Local-energy lower bounds in the M = 0⁺ sector of charges −3, −1, +4 with masses 6, 1, 6 in a plane

Particles 1, 2 and 3 have charges −3, −1, +4 and masses 6, 1, 6, and move in a continuous plane, with 1/r potentials. With ħ = 1,
H = p₁²/12 + p₂²/2 + p₃²/12 − 12/r₁ − 4/r₂ + 3/r₁₂,
where r₁ and r₂ are measured from particle 3 and p₃ = −p₁ − p₂.
The M = 0⁺ sector has angular momentum 0 and even parity under reflection. Its continuum starts at E∞ = −864, the 1s energy of the pair (1, 3), whose reduced mass is 3. Bound the bottom E₁ of its spectrum from below without knowing any higher level, with gaps relative to the binding energy B = E∞ − E₁.

Bounds and the final range are rounded outwards (lower ends down, upper ends up). Gaps come from the printed numbers.

Barta's inequality. Take φ = exp(−S), which needn't be normalizable. Writing ψ = φf gives ⟨H⟩ = ∫ |φ|² Σᵢ|∇ᵢf|²/(2mᵢ) + ⟨Hφ/φ⟩, so E₁ is at least the infimum of the local energy Hφ/φ = V + Σᵢ(ΔᵢS − |∇ᵢS|²)/(2mᵢ). The poles of the potential V cancel if S's slope in each distance is exactly that pair's reduced mass times its attraction, divided by ½ (in a plane), here 3 × 12/0.5, (6/7) × 4/0.5 and −(6/7) × 3/0.5. That gives S₀ = 72r₁ + (48/7)r₂ − (36/7)r₁₂ and, with θᵢ the angle at particle i,
Hφ/φ = −6348/7 + (432/7) cos θ₁ + (1728/49) cos θ₂ − (576/7) cos θ₃.
This is least on a straight line, since a stationary triangle would need all three cosines' coefficients to share a strict sign. With particle 1, 2 or 3 in the middle it is −49764/49, −47172/49 or −35652/49, so E₁ ≥ −49764/49. Dropping the repulsion and p₃² gives −1760, which is worse. From above, 111 Hylleraas terms give E₁ ≤ −865.892, which sets the scale B ≈ 1.892.

Cubic corrections. Take S = S₀ + P/(ℓ² + r₁² + r₂²) with ℓ = 0.03, where the cubic P leaves those slopes unchanged wherever two particles meet. Hφ/φ is concave in P, so the best P solves a convex problem. Its terms were dropped one at a time, always the one least missed on a sample of triangles. The table admits them in the reverse order, and gives the best bound so far:
term added | E₁ ≥ | gap/B
r₂(r₁² − r₁₂²) | −49764/49 | 79
r₁₂² | −985 | 63
r₁³ | −914.7 | 26
[r₁r₂(r₁ + r₂ − r₁₂) + r₁₂(r₁² + r₂²)/2] | −893.6 | 15
r₁(r₂² − r₁₂²) | −890.7 | 13
r₂³ | −888.5 | 12
r₁₂³ | −880.8 | 7.9
r₁² | −877.8 | 6.3
r₂² | −874.26 | 4.4
r₁₂(r₁² − r₂²) | −874.26 | 4.4
With all the terms, ℓ = 0.009 gives −882.6, ℓ = 0.07 gives −884.1 and ℓ = 0.2 gives −914.8.

Certificates. Clearing denominators turns Hφ/φ − E into a polynomial of degree 11, and its Bernstein coefficients are checked to be nonnegative on boxes of size and shape that cover all triangles, however large. With P's coefficients rounded, which can cost a little,
P = 0.1r₁₂² − 5.3r₁³ − 2.9r₂(r₁² − r₁₂²) proves E₁ ≥ −915.7;
P = 0.0687r₁² + 0.0419r₁₂² − 9.22r₁³ − 2.79r₂³ − 1.71r₁₂³ − 2.65r₁(r₂² − r₁₂²) − 5r₂(r₁² − r₁₂²) + 5.46[r₁r₂(r₁ + r₂ − r₁₂) + r₁₂(r₁² + r₂²)/2] proves E₁ ≥ −878.1. On a few triangles, the local energy of S₀ compares as follows with that for the last P, whose three parts use the unrounded slopes:
r₁, r₂, r₁₂ | Hφ/φ for S₀ | S's three slopes | V | terms linear in S | quadratic term | Hφ/φ
0.01, 0.02, 0.02 | −881 | 71.4, 6.56, −1.60 | −1250.0 | 1333.4 | −882.8 | −799.4
0.01, 0.02, 0.03 | −728 | 71.4, 7.62, −1.03 | −1300.0 | 1371.8 | −774.3 | −702.5
0.01, 0.05, 0.06 | −728 | 71.5, 4.37, 1.75 | −1230 | 1208 | −841 | −863
0.02, 0.01, 0.01 | −963 | 67.5, 7.43, −3.24 | −700 | 839 | −869 | −730
0.02, 0.03, 0.04 | −813 | 68.7, 6.85, 0.156 | −658.3 | 626.6 | −795.9 | −827.6
0.04, 0.05, 0.01 | −1016 | 67.5, 7.16, −3.60 | −80 | 177 | −891 | −794
0.05, 0.02, 0.04 | −914 | 62.4, 9.51, −0.879 | −365 | 511 | −761 | −615
0.06, 0.08, 0.1 | −842 | 64.6, 6.86, 1.28 | −220 | 182 | −740 | −778

What holds the cubic bound down at ℓ = 0.03. The dual optimum (uncertified) is a distribution over the triangles where Hφ/φ is least. Each row merges nearby triangles and shows the heaviest:
weight | r₁, r₂, r₁₂
56% | infinitely large, as ≈ 0 : 1.00 : 1.00 (flat)
27% | 0.0151, 0.0598, 0.0686
8% | 0.0044, 0.0445, 0.0401 (flat)
3% | 0.0120, 0.0120, ≈ 0 (flat)
2% | infinitely large, as 0.60 : 1.00 : 0.40 (flat)
1% | infinitely large, as 1.00 : 1.00 : ≈ 0 (flat)
3% | all others

Higher degrees. Take S = S₀ + P/(ℓ² + r₁² + r₂²)ⁿ, with P of degree 2n + 1 and ℓ from a coarse scan:
n | coefficients | ℓ | E₁ ≥ | gap/B | seconds
1 | 10 | 0.03 | −874.26 | 4.4 | 1
2 | 40 | 0.02 | −866.679 | 0.42 | 7
3 | 98 | 0.03 | −866.079 | 0.099 | 50
So −866.079 ≤ E₁ ≤ −865.892. The binding energy lies between 1.892 and 2.079.